Exactly solvable pieces for the spin-2 Heisenberg model on the bilayer triakis triangular lattice, J = (−1, 1, 2/3, 1)

Spins 2 sit on the infinite bilayer triakis triangular lattice. Its 2D cell has six sites (A1, A2, B1 to B4), and A1(1,0) is A1 shifted by (1,0) cells. Each cell's 21 bonds form four symmetry classes:
class 1, J₁ = −1: A1–A1(1,0), A1–A1(0,1), A1–A1(1,−1), A2–A2(1,0), A2–A2(0,1), A2–A2(1,−1) (in a layer, making separate nets)
class 2, J₂ = 1: A1–B1, A1–B1(0,−1), A1–B1(1,−1), A1–B3, A1–B3(−1,0), A1–B3(0,−1), A2–B2, A2–B2(0,−1), A2–B2(1,−1), A2–B4, A2–B4(−1,0), A2–B4(0,−1) (in a layer, making separate nets)
class 3, J₃ = 2/3: A1–A2 (rungs, making dimers)
class 4, J₄ = 1: B1–B2, B3–B4 (rungs, making dimers)
H = Σ J Sᵢ·Sⱼ counts each bond once, with ħ = 1. Bound the ground-state energy per site, e.

Decimal bounds are rounded outwards (lower ones down, upper ones up). Gaps and percentages come from the printed numbers.

Let cₖ be the mean of ⟨S·S⟩ over class k. The classes have 1, 2, 1/6 and 1/3 bonds per site, so e = −c₁ + 2c₂ + (1/9)c₃ + (1/3)c₄. An operator inequality on a small piece, averaged over its symmetry copies, constrains c₁, c₂, c₃ and c₄ in any state. Minimizing e under such constraints gives a lower bound. A piece's sites are numbered as listed, and a sum of spins shares its letter with its quantum number.

Single bonds allow −6 ≤ c₁, c₂, c₃, c₄ ≤ 4, so e ≥ −56/3, with the optimum c = (4, −6, −6, −6).

Stars.
(a) On the four-arm star {B1, A1, B2, A1(0,1), A1(−1,1)}, K = S₂+S₃+S₄+S₅ and T = S₁+K give S₁·K = (1/2)T(T+1) − (1/2)K(K+1) − 3, with minimum −18 at (K, T) = (8, 6) (next −16 at (7, 5), then −14 at (6, 4)). Its bonds 1–2, 1–4, 1–5 (class 2) and 1–3 (class 4) give 3c₂ + c₄ ≥ −18, which the last optimum's −24 violates.
(b) On the six-arm star {A1, B1, B3, B1(0,−1), B3(−1,0), B3(0,−1), B1(1,−1)}, K = S₂+…+S₇ and T = S₁+K give S₁·K = (1/2)T(T+1) − (1/2)K(K+1) − 3, with minimum −26 at (K, T) = (12, 10) (next −24 at (11, 9), then −22 at (10, 8)). Its six bonds of class 2 give 6c₂ ≥ −26, which the last optimum's −36 violates.
(c) On the seven-arm star {A1, A2, B1, B3, B1(0,−1), B3(−1,0), B3(0,−1), B1(1,−1)}, K = S₂+…+S₈ and T = S₁+K give S₁·K = (1/2)T(T+1) − (1/2)K(K+1) − 3, with minimum −30 at (K, T) = (14, 12) (next −28 at (13, 11), then −26 at (12, 10)). Its bonds 1–3, 1–4, 1–5, 1–6, 1–7, 1–8 (class 2) and 1–2 (class 3) give 6c₂ + c₃ ≥ −30, which the last optimum's −42 violates.
By c₁ ≤ 4, (a), (b) and (c), e = (−c₁) + (1/3)(3c₂ + c₄) + (1/18)(6c₂) + (1/9)(6c₂ + c₃) ≥ −4 − 6 − 13/9 − 10/3 = −133/9, now at c = (4, −13/3, −4, −5).

Simplices gain nothing, as c = (4, −13/3, −4, −5) still satisfies all 3 inequalities kept for these pieces, which aren't listed here.

Complete multipartite pieces.
(d) On the square {A1, B2, A2, B1} (opposite corners first), K = S₁+S₂, L = S₃+S₄ and T = K+L give K·L = (1/2)T(T+1) − (1/2)L(L+1) − (1/2)K(K+1), with minimum −20 at (K, L, T) = (4, 4, 0) (next −19 at (4, 4, 1)). Its bonds 1–4, 2–3 (class 2), 1–3 (class 3) and 2–4 (class 4) give 2c₂ + c₃ + c₄ ≥ −20, which the last optimum's −53/3 satisfies.
They gain nothing, as c = (4, −13/3, −4, −5) still satisfies all 7 inequalities kept for these pieces. The others aren't listed here.

Pieces with weighted inner bonds gain nothing, as c = (4, −13/3, −4, −5) still satisfies all 203 inequalities kept for these pieces, which aren't listed here.

Trial states give upper bounds.
Put A2, B1 and B3 down and A1, B2 and B4 up in every cell. Then 0 of 6, 12 of 12, 1 of 1 and 2 of 2 bonds are antiparallel, so c = (4, −4, −4, −4) and e ≤ −124/9 < −13.7777.
On each antiparallel bond of class 2 or 4, with i up and j down, now apply exp(−2iθ SˣᵢSʸⱼ), and write s = sin θ, u = cos θ. These gates commute, and a partner of spin S shortens a site's mean spin by u^(2S). Summing 2S over a site's partners gives m = 24 (A1, A2) and 16 (B1, B2, B3, B4). With g = uᵐ⁻¹, a gated bond's ⟨S·S⟩ is multiplied by gᵢgⱼ + s(gᵢ + gⱼ), and any other's by u^(2S) for each partner that its ends don't share:
  c₁ = 4u³²
  c₂ = −4u³⁸ − 4su¹⁵ − 4su²³
  c₃ = −4u⁴⁸
  c₄ = −4u³⁰ − 8su¹⁵
At s = 0.04, c ≈ (3.89882, −4.19531, −3.84919, −4.22125) and e ≤ −14.1242.

Each row keeps the pieces above it, except in the last column. Gaps run from the exact fractions above to the −14.1242 of the gated state, relative to its magnitude.
pieces added | inequalities kept for these pieces (the strongest for each left side) | e ≥ | gap | e ≥ from these and single bonds
single bonds | 8 | −18.6667 | 32% | −18.6667
stars | 16 | −14.7778 | 4.6% | −14.7778
simplices | 3 | −14.7778 | 4.6% | −18.6667
complete multipartite pieces | 7 | −14.7778 | 4.6% | −16.4445
pieces with weighted inner bonds | 203 | −14.7778 | 4.6% | −15.3334
The last column also rests on:
  4c₂ ≥ −20, from equal weights on the square {A1, A1(1,0), B3, B1(1,−1)} (opposite corners first)
  c₁ + 6c₂ ≥ −24, from weights 2 (1–2, 1–3, 1–4) and 1 (3–4) on the tailed triangle {B1, A1(0,1), A1, A1(−1,1)}
  c₁ + 6c₂ + 2c₄ ≥ −32, from weights 2 (1–2, 1–3, 1–4, 1–5) and 1 (4–5) on the 5-site piece {B1, B2, A1(0,1), A1, A1(−1,1)}
  for complete multipartite pieces, e = (−c₁) + (2/9)c₄ + (1/9)(2c₂ + c₃ + c₄) + (4/9)(4c₂) ≥ −4 − 4/3 − 20/9 − 80/9 = −148/9
  for pieces with weighted inner bonds, e = (4/3)(−c₁) + (1/9)c₃ + (1/6)(c₁ + 6c₂) + (1/6)(c₁ + 6c₂ + 2c₄) ≥ −16/3 − 2/3 − 4 − 16/3 = −46/3
Of the inequalities kept in all rows together, 222 aren't printed above, as no bound in the table needs them.

So −14.7778 ≤ e ≤ −14.1242. The gated state leaves slack 0.1012 in c₁ ≤ 4, 1.1928 in (a), 0.8281 in (b) and 0.9790 in (c). Multiplied by 1, 1/3, 1/18 and 1/9, that is 15%, 61%, 7% and 17% of the gap of 0.6536. With e ≤ −14.1242, single bonds and the lettered inequalities force c₁ ≥ 3.346; −4.334 ≤ c₂ ≤ −3.728; c₃ ≤ 1.883; c₄ ≤ −3.039.

Varying J₂ alone needs no new inequality. The bound is then a broken line:
J₂ | optimal c | e ≥
0 to 5/6 | (4, −4, −6, −6) | −20/3 − 8J₂
5/6 to 2 | (4, −13/3, −4, −5) | −55/9 − (26/3)J₂